How much frustration a ferromagnet on the stacked J₁–J₂ square lattice survives, J = (−1, J₂, −1)

Spins 1/2 sit on the infinite stacked J₁–J₂ square lattice (identical layers directly above each other). Its 3D cell has one site (A), and A(1,0,0) is A shifted by (1,0,0) cells. Each cell's five bonds form three symmetry classes:
class 1, J₁ = −1: A–A(1,0,0), A–A(0,1,0) (in a layer, making sheets)
class 2, J₂ > 0: A–A(1,1,0), A–A(1,−1,0) (in a layer, making sheets)
class 3, J₃ = −1: A–A(0,0,1) (between layers, making chains)
H = Σ J Sᵢ·Sⱼ counts each bond once, with ħ = 1. Bound J₂*, the largest J₂ at which the fully polarized state is a ground state.

Bounds are rounded outwards (lower ones down, upper ones up), and a tiny safety margin can shift even round values. Gaps and percentages come from the printed bounds.

Let p₁, p₂, p₃ average the singlet projector Π = 1/4 − S·S by class. A cell's energy exceeds the polarized state's by 2p₁ − 2J₂p₂ + p₃. Three spins obey aΠ₁₂ + bΠ₂₃ ≥ Π₁₃/(1/a + 1/b) for a, b > 0, like conductances in series. The path A–A(1,0,0)–A(1,1,0) spans a class-2 bond. Sharing each ferromagnetic coupling among that path's symmetry copies gives 1/2 to each of its two class-1 bonds. So J₂* ≥ 1/(2 × 2) = 1/4.

To test magnons of long wavelength, tilt the spins by small angles proportional to u = 0 on A, growing by 1, 0 and 0 per cell along the axes. A bond's Π is then proportional to (Δu)², and by class Σ(Δu)² is 1, 2 × 1² = 2 and 0. So J₂* ≤ 1/2 = 0.5.

Each of these optimized states lies below the polarized one for J₂ over its entry, by interval arithmetic.
state | J₂* ≤
two magnons over 3000 nearby relative positions, with Bloch phases (0°, 0°, 0°) per cell | 0.499
two unentangled spins, repeated by (1,0,0) (0,2,0) (0,0,1), with p₂ = 0.50 | 0.501
one 12-site cluster, repeated by (2,0,−1) (1,2,1) (1,−2,1), with p₂ = 0.52 | 0.459
one 16-site cluster joined by four 4-site gates, repeated by (2,2,0) (2,−2,0) (0,0,2), with p₂ = 0.55 | 0.452
A search for compact bound states of three or four magnons found none that beats one magnon.

Spread the coefficients of 2p₁ − 2J₂p₂ + p₃ over a cluster to make an operator W, perhaps with added terms whose weights cancel over equivalent places. If W ≥ 0, then summing its symmetry copies shows that no state lies below the polarized one, so J₂* ≥ J₂. Here are six of 50 clusters tried with tuned weights, each the best trade-off of bound and simplicity in its size range, except IV, picked as a weaker contrast:
I, a class-3 bond with five of its 18 neighbours: A, A(0,0,1), A(−1,0,0), A(0,1,0), A(0,−1,0), A(−1,1,0), A(−1,−1,0)
II, A with eight of its ten neighbours: A, A(−1,0,0), A(1,0,0), A(0,1,0), A(0,−1,0), A(−1,1,0), A(−1,−1,0), A(0,0,1), A(0,0,−1)
III, A with its ten neighbours: A, A(0,0,1), A(0,0,−1), A(1,0,0), A(−1,0,0), A(0,1,0), A(0,−1,0), A(1,1,0), A(1,−1,0), A(−1,1,0), A(−1,−1,0)
IV, a class-3 bond with ten of its 18 neighbours: A, A(0,0,1), A(0,0,−1), A(0,0,2), A(1,0,0), A(−1,0,0), A(0,1,0), A(0,−1,0), A(1,0,1), A(−1,0,1), A(0,1,1), A(0,−1,1)
V, A with its ten neighbours and two further sites: A, A(0,0,1), A(0,0,−1), A(0,0,2), A(0,0,−2), A(1,0,0), A(−1,0,0), A(0,1,0), A(0,−1,0), A(1,1,0), A(1,−1,0), A(−1,1,0), A(−1,−1,0)
VI, a triangle with twelve of its 18 neighbours: A, A(1,0,0), A(0,−1,0), A(1,−1,0), A(−1,1,0), A(−1,0,0), A(0,1,0), A(1,1,0), A(−1,−1,0), A(2,0,0), A(0,−2,0), A(2,−1,0), A(1,−2,0), A(0,0,1), A(0,0,−1)
The table has the best J₂ at which a search by Newton's method certified each, to 0.001, with the number of free weights in brackets.
cluster | sites | equal weights | tuned weights | added pair terms | added four-site terms | gap relative to 0.452 | seconds
I | 7 | 0.294 | 0.322 (4) | 0.322 (6) | 0.333 (20) | 26% | 0.2
II | 9 | 0.245 | 0.338 (6) | 0.342 (11) | 0.354 (76) | 22% | 2
III | 11 | 0.335 | 0.361 (2) | 0.362 (3) | 0.364 (11) | 19% | 3
IV | 12 | 0.249 | 0.249 (2) | 0.249 (3) | not run | 45% | 0.8
V | 13 | 0.337 | 0.365 (3) | 0.370 (5) | not run | 18% | 3
VI | 15 | 0.297 | 0.371 (17) | 0.373 (38) | not run | 17% | 71

At J₂ = 0.36, number the sites of III from 1 to 11 and share out these weights evenly:
Π, class 1, total 2: 1.14 over 1–4, 1–5, 1–6, 1–7; 0.86 over 4–8, 4–9, 5–10, 5–11, 6–8, 6–10, 7–9, 7–11
Π, class 2, total −0.72: −0.43 over 1–8, 1–9, 1–10, 1–11; −0.29 over 4–6, 4–7, 5–6, 5–7
Π, class 3, total 1: 1 over 1–2, 1–3
Interval Cholesky factorization proves W ≥ 0.0012 outside the polarized multiplet, where it vanishes, so J₂* ≥ 0.36. The table's 0.361 comes from a separate certificate at that J₂, with the weights tuned to seven decimals.

The best lower bound is the table's entry for VI with added pair terms, whose certificate isn't printed. So 0.373 ≤ J₂* ≤ 0.452. Cluster VI closes 61% of the distance from 0.25 to 0.452. The softest single magnon found would put the threshold at 0.500, which the state of one 16-site cluster joined by four 4-site gates proves too high by at least 0.048.